Replacing the long-range repulsion in a C₁₁H₁₁ radical with one square by a short-range lower bound

The molecule is C₁₁H₁₁, with the SMILES [CH2]C1=CC(=C(C=C)C=C)C1=C. Its 11 carbons, numbered in that order, have one π orbital each, and the 11 bonds are 1–2–…–7, 8–9, 10–11, 2–10, 4–10 and 5–8. The Hamiltonian is H = −t Σ hᵢⱼ + U Σ nᵢ↑nᵢ↓ + Σ Vᵢⱼ(nᵢ − 1)(nⱼ − 1), where hᵢⱼ = Σσ (c†ᵢσ cⱼσ + h.c.) hops along a bond. Here t = 2.4 eV and U = 11.26 eV. The geometry is idealized as flat, with bonds of 1.4 Å, regular rings, radial bonds from the rings and 120° angles in the chains; 3–4–5–8, 8–5–6–7 and 4–5–8–9 are trans. The last sum has each pair of atoms once. At r Å apart, Vᵢⱼ is Ohno's form U/√(1 + (Ur/14.4)²) rounded to 0.01 eV, which at the shortest distances gives 7.59 eV at 1.40 Å, 6.11 eV at 1.98 Å and 5.25 eV at 2.425 Å.

E₀ is the lowest energy of this finite Pariser–Parr–Pople model with 11 π electrons. How much of the repulsion can a short-range model keep, while staying below it as an operator?

Bounds are rounded outwards (lower ones down, upper ones up), and the uniform repulsion W is rounded down. Errors come from the printed numbers.

Up to one-body terms the repulsion is ½Σᵢⱼ Vᵢⱼnᵢnⱼ, with Vᵢᵢ = U. Some of its rows are:
atom 1: 11.26, 7.59, 4.99, 3.98, 2.91, 2.50, 2.61, 2.50, 2.03, 4.99, 3.98
atom 2: 7.59, 11.26, 7.59, 6.11, 3.98, 3.24, 3.31, 3.24, 2.50, 7.59, 4.99
atom 3: 4.99, 7.59, 11.26, 7.59, 4.99, 4.30, 4.70, 3.60, 2.79, 6.11, 3.98
atom 4: 3.98, 6.11, 7.59, 11.26, 7.59, 5.25, 4.68, 5.25, 3.67, 7.59, 4.99
atom 5: 2.91, 3.98, 4.99, 7.59, 11.26, 7.59, 5.25, 7.59, 5.25, 4.99, 3.98
atom 6: 2.50, 3.24, 4.30, 5.25, 7.59, 11.26, 7.59, 5.25, 4.68, 3.60, 2.93

Put xᵢ = nᵢ − 1, so that Σxᵢ = 0; all eigenvalues below are on such neutral vectors. If V − W is positive semidefinite on them, dropping ½x·(V − W)x can only lower the energy. This is Onsager's argument, and it leaves the repulsion W and a one-body potential. The simpler model's ground state, tried in the full H, also gives an upper bound. A uniform on-site W can be as large as V's least eigenvalue, 1.646 eV, whose charge pattern is (0.11, −0.37, 0.30, −0.52, 0.42, −0.19, 0.05, −0.18, 0.07, 0.47, −0.16). With W = 1.64 eV, the dropped term's mean in H's numerical ground state is spread over V's eigenvectors as follows.

eigenvalue v | ⟨x²⟩ along it | ½(v − 1.64)⟨x²⟩
1.646 | 0.6596 | 0.002
2.067 | 0.6218 | 0.133
3.155 | 0.5294 | 0.401
3.298 | 0.5533 | 0.459
3.526 | 0.5379 | 0.507
5.428 | 0.3474 | 0.658
7.738 | 0.1845 | 0.563
8.948 | 0.1694 | 0.619
11.420 | 0.1003 | 0.490
18.305 | 0.0546 | 0.455

A small semidefinite program then chooses, for each of three ranges, a W that is positive semidefinite on neutral vectors and makes that mean nearly least, and V − W ⪰ 0 is checked exactly after rounding. The longest-ranged W is not shown. The table has each entry where some W isn't 0.

atom or pair | V | W on-site | W up to one bond
1 | 11.26 | 4.97 | 6.89
2 | 11.26 | 0.25 | 3.84
3 | 11.26 | 2.95 | 3.60
4 | 11.26 | 1.78 | 2.80
5 | 11.26 | 1.35 | 3.76
6 | 11.26 | 1.17 | 4.93
7 | 11.26 | 4.64 | 5.70
8 | 11.26 | 1.55 | 4.88
9 | 11.26 | 4.64 | 6.66
10 | 11.26 | 0.31 | 3.67
11 | 11.26 | 5.11 | 5.15
1–2 | 7.59 | 0 | 2.07
2–3 | 7.59 | 0 | 0.73
2–10 | 7.59 | 0 | 0.81
3–4 | 7.59 | 0 | 0.80
4–5 | 7.59 | 0 | 0.86
4–10 | 7.59 | 0 | 0.63
5–6 | 7.59 | 0 | 1.08
5–8 | 7.59 | 0 | 1.25
6–7 | 7.59 | 0 | 2.20
8–9 | 7.59 | 0 | 2.37
10–11 | 7.59 | 0 | 1.40

Each interacting model's energy is certified by Barta's inequality in Lieb's cone of spin-reflection-positive states, in about 1 s. The best determinant found gives −20.968 eV, which is 1.541 eV above the last row's upper bound. Errors are measured from that bound, as shares of this correlation energy.

W | largest eigenvalue of V − W | dropped term's mean in H's state | Σ⟨nᵢ↑nᵢ↓⟩ in the simpler model | E₀ ≥ | E₀ ≤ | lower bound's error
none (Hartree) | 18.31 | 7.368 | 2.70 | −31.846 | −20.163 | 606%
uniform on-site | 16.67 | 4.287 | 2.37 | −27.685 | −21.330 | 336%
on-site | 16.11 | 2.821 | 2.13 | −25.849 | −21.828 | 217%
up to one bond | 10.86 | 1.418 | 2.03 | −24.078 | −22.328 | 102%
up to two bonds | 6.40 | 0.726 | 1.96 | −23.282 | −22.456 | 50%
all of V | 0.00 | 0.000 | 1.88 | −22.510 | −22.509 | –

Cutting V off in the fluctuations x, while keeping the one-body potential, isn't safe. Taking U alone or U and the bonds' Vᵢⱼ as W leaves least eigenvalues of −9.61 and −10.36 eV in V − W, and gives energies of about −13.044 and −29.509 eV, the first of which is above E₀.